Random pinning in a harmonic two-sublattice bcc lattice: the zero-point energy

Atoms of mass 1 (A) and 2 (B) on the infinite two-sublattice bcc lattice (A sites at the corners of cubes and B sites at their centres) have one displacement x each. An A site (1/2 of all) has 8 neighbours, and a B site has 8 neighbours. A bond costs ½K(x_i − x_j)², with K = 1, and each B site has a tether x². Independently, with probability 3/4, each tether has its stiffness multiplied by 4.
Bound the quantum ground-state energy per atom, e, with ħ = 1.

Bounds and ranges, including those in percent, are rounded outwards (lower ends down, upper ends up). Gaps and other percentages come from the printed bounds.

Let ξ = 1 or 4 be the factor on a tether's stiffness, so that ξ_k = ⟨ξᵏ⟩ = 13/4, 49/4, 193/4, 769/4, 3073/4. With D the force-constant matrix in mass-weighted coordinates, e = ½ tr √D per atom. This is 1.248223 to 1.248224 if every ξ = 1, and 1.402293 to 1.402294 if every ξ = 4. It is jointly concave in the ξ's and, as a trace norm, jointly convex in their square roots. By Jensen's inequality, the uniform crystal with ξ = 13/4 gives e ≤ 1.36731, and that with ξ = 49/16 = ⟨√ξ⟩² gives e ≥ 1.35825. Raising one ξ lowers D^(−1/2), and with it the slope of e in any other, so e is also concave in the probability. Two pure domains thus give e ≥ 1/4 × 1.248223 + 3/4 × 1.402293 ≥ 1.36377.

At most μ₀ = 1 mode per atom can have ω > 0. The moments μ_k = tr Dᵏ per atom are sums over closed walks on the atoms. Staying has the weight 8/m on A and (8 + 2ξ)/m on B, and stepping along a bond −K/m. Using one tether j times brings a factor ξ_j:
μ₁ = 6 + ½ξ₁ = 61/8
μ₂ = 44 + 4ξ₁ + ½ξ₂ = 505/8
μ₃ = 360 + 30ξ₁ + 6ξ₂ + ½ξ₃ = 4441/8
μ₄ = 3126 + 256ξ₁ + 56ξ₂ + 8ξ₃ + ½ξ₄ = 41009/8
μ₅ = 28116 + 2535ξ₁ + 520ξ₂ + 90ξ₃ + 10ξ₄ + ½ξ₅ = 394991/8

Now 2e sums ω over the modes, and μ_k sums ω²ᵏ. By Hölder's inequality, e ≤ ½√(μ₀μ₁) ≤ 1.3807 and e ≥ ½√(μ₁³/μ₂) ≥ 1.3250. Polynomials that are nonnegative for ω ≥ 0 and have no odd power beyond ω, summed over the modes, do better:
(ω − 2)²(ω − 3)²(ω² + 10ω + 31) = ω⁶ − 32ω⁴ + 583ω² − 1500ω + 1116 ≥ 0, so 3000e ≤ 1116μ₀ + 583μ₁ − 32μ₂ + μ₃, or e ≤ 1.3655.
ω(ω − 3)⁴(ω³ + 12ω² + 52.2ω + 86.4) = ω⁸ − 37.8ω⁶ + 567ω⁴ − 5103ω² + 6998.4ω ≥ 0, so 13996.8e ≥ 5103μ₁ − 567μ₂ + 37.8μ₃ − μ₄, or e ≥ 1.3557.

Such polynomials with n double roots need the moments up to μ_2n, and the best roots are Gauss nodes. The moments are exact, from an expansion in the fluctuations of ξ with the listed number of terms.
n | μ_2n/μ_(2n−1) | terms | e ≥ | e ≤ | gap/upper bound | seconds from n − 1 to n
2 | 9.23 | 87 | 1.3583 | 1.3650 | 0.49% | 0.004
3 | 10.0 | 315 | 1.36300 | 1.36396 | 0.070% | 0.006
4 | 10.7 | 1065 | 1.363669 | 1.363862 | 0.014% | 0.01
5 | 11.2 | 3553 | 1.363809 | 1.363848 | 0.0029% | 0.03
6 | 11.6 | 11785 | 1.363837 | 1.363845 | 0.00059% | 0.1
In all, 1.363837 ≤ e ≤ 1.363845.

The random mixture lies 0.004% to 0.006% above two pure domains. At other probabilities, with n = 9:
probability | μ₁ | μ₂ | e ≥ | e ≤ | excess over domains
0.1 | 6.65 | 50.45 | 1.263666 | 1.263668 | 0.002% to 0.004%
0.25 | 6.875 | 53.375 | 1.286814 | 1.286817 | 0.005% to 0.006%
0.5 | 7.25 | 58.25 | 1.325353 | 1.325354 | 0.007% to 0.008%
0.9 | 7.85 | 66.05 | 1.386918 | 1.386919 | 0.002% to 0.003%